A two-electron InAs quantum dot in a magnetic field

Two electrons move in a continuous plane with ħω₀ = 10 meV of parabolic confinement and a perpendicular field of 4 T. InAs is modelled by one band with m* = 0.023, dielectric constant 15.2 and |g*| = 15, taking 1 hartree = 27211.4 meV and μ_B = 0.057884 meV/T as exact. Is the ground state a singlet or a triplet?

Bounds on ε, on energies and on the fields at which levels change order are rounded outwards (lower ones down, upper ones up). Percentages come from the printed bounds.

In meV, ½ħω_c = 0.057884 × 4/0.023 = 10.0668, ħω = √(10² + 10.0668²) = 14.1894, and the effective hartree is 27211.4 × 0.023/15.2² = 2.70889. So the relative motion is p² + r²/4 + λ/r with λ = √(2.70889/14.1894) = 0.436932. If λ/r raises its lowest level of angular momentum m by ε, the energy is 14.1894(2 + m + ε) − 10.0668m, less 15 × 0.057884 × 4 = 3.4730 for the triplets of odd m. Only m ≥ 0 can win.

In the free state, Bazley gives ε ≥ min(λ/⟨r⟩, 2), and first order ε ≤ λ⟨r⟩/(2m + 1). The tangent 1/r ≥ 3/2a − r²/2a³ leaves an oscillator.
m | ⟨r⟩ | Bazley | a | tangent | first order
0 | √(π/2) | 0.348 | 1.5 | 0.4369 + 1(√0.7411 − 1), so 0.297 | 0.548
1 | (3/2)√(π/2) | 0.232 | 2.1 | 0.3121 + 2(√0.9056 − 1), so 0.215 | 0.274
2 | (15/8)√(π/2) | 0.185 | 2.5 | 0.2622 + 3(√0.9441 − 1), so 0.177 | 0.206

Now let f be that state times n powers of r. Rayleigh–Ritz gives upper bounds, and the inner projection λ/r ≥ λ|g⟩⟨g|r|g⟩⁻¹⟨g|, on the functions g = (free Hamiltonian − energy)f, gives lower ones.
m | at λ = 0 | simple bounds | n = 8
0 | 28.379 | [33.316, 36.155] | [35.33677, 35.33678]
1 | 29.028 | [32.320, 32.917] | [32.82809, 32.82810]
2 | 36.624 | [39.249, 39.548] | [39.50838, 39.50839]
The tangent at a = 2.9 puts m = 3 above 39.454 even with the Zeeman term, and rises by about 3.9 for each further m. So the ground state is the m = 1 triplet, with the m = 0 singlet 2.50867 to 2.50869 meV higher. The simple bounds already decide among the listed m.

The first five m have these energies at other fields, where a higher m may lie lower.
B (T) | ħω | λ | m = 0 | m = 1 | m = 2 | m = 3 | m = 4
0 | √(100 + 0²) = 10.00 | 0.5205 | [25.731, 25.732] | [33.176, 33.177] | [42.416, 42.417] | [52.023, 52.024] | [61.774, 61.775]
1 | √(100 + 2.5167²) = 10.312 | 0.5125 | [26.454, 26.455] | [30.777, 30.778] | [38.668, 38.669] | [45.196, 45.197] | [53.606, 53.607]
2 | √(100 + 5.0334²) = 11.195 | 0.4919 | [28.494, 28.495] | [30.181, 30.182] | [37.273, 37.274] | [41.281, 41.282] | [48.916, 48.917]
6 | √(100 + 15.100²) = 18.111 | 0.3867 | [44.175, 44.176] | [38.327, 38.328] | [45.506, 45.507] | [42.774, 42.775] | [50.658, 50.659]
8 | √(100 + 20.13²) = 22.48 | 0.3471 | [53.904, 53.905] | [45.165, 45.166] | [53.291, 53.292] | [48.095, 48.096] | [57.012, 57.013]
12 | √(100 + 30.20²) = 31.81 | 0.2918 | [74.409, 74.410] | [60.550, 60.551] | [71.184, 71.185] | [61.665, 61.666] | [73.248, 73.249]

These selected pairs of levels provably change order:
m | n | between (T) | width/upper end | time
0 and 1 | 2 | 2.724 and 2.781 | 2.0% | 0.33 s
0 and 1 | 3 | 2.7372 and 2.7413 | 0.15% | 0.31 s
0 and 1 | 4 | 2.73797 and 2.73833 | 0.013% | 0.31 s
0 and 1 | 6 | 2.73802 and 2.73803 | 0.00037% | 0.27 s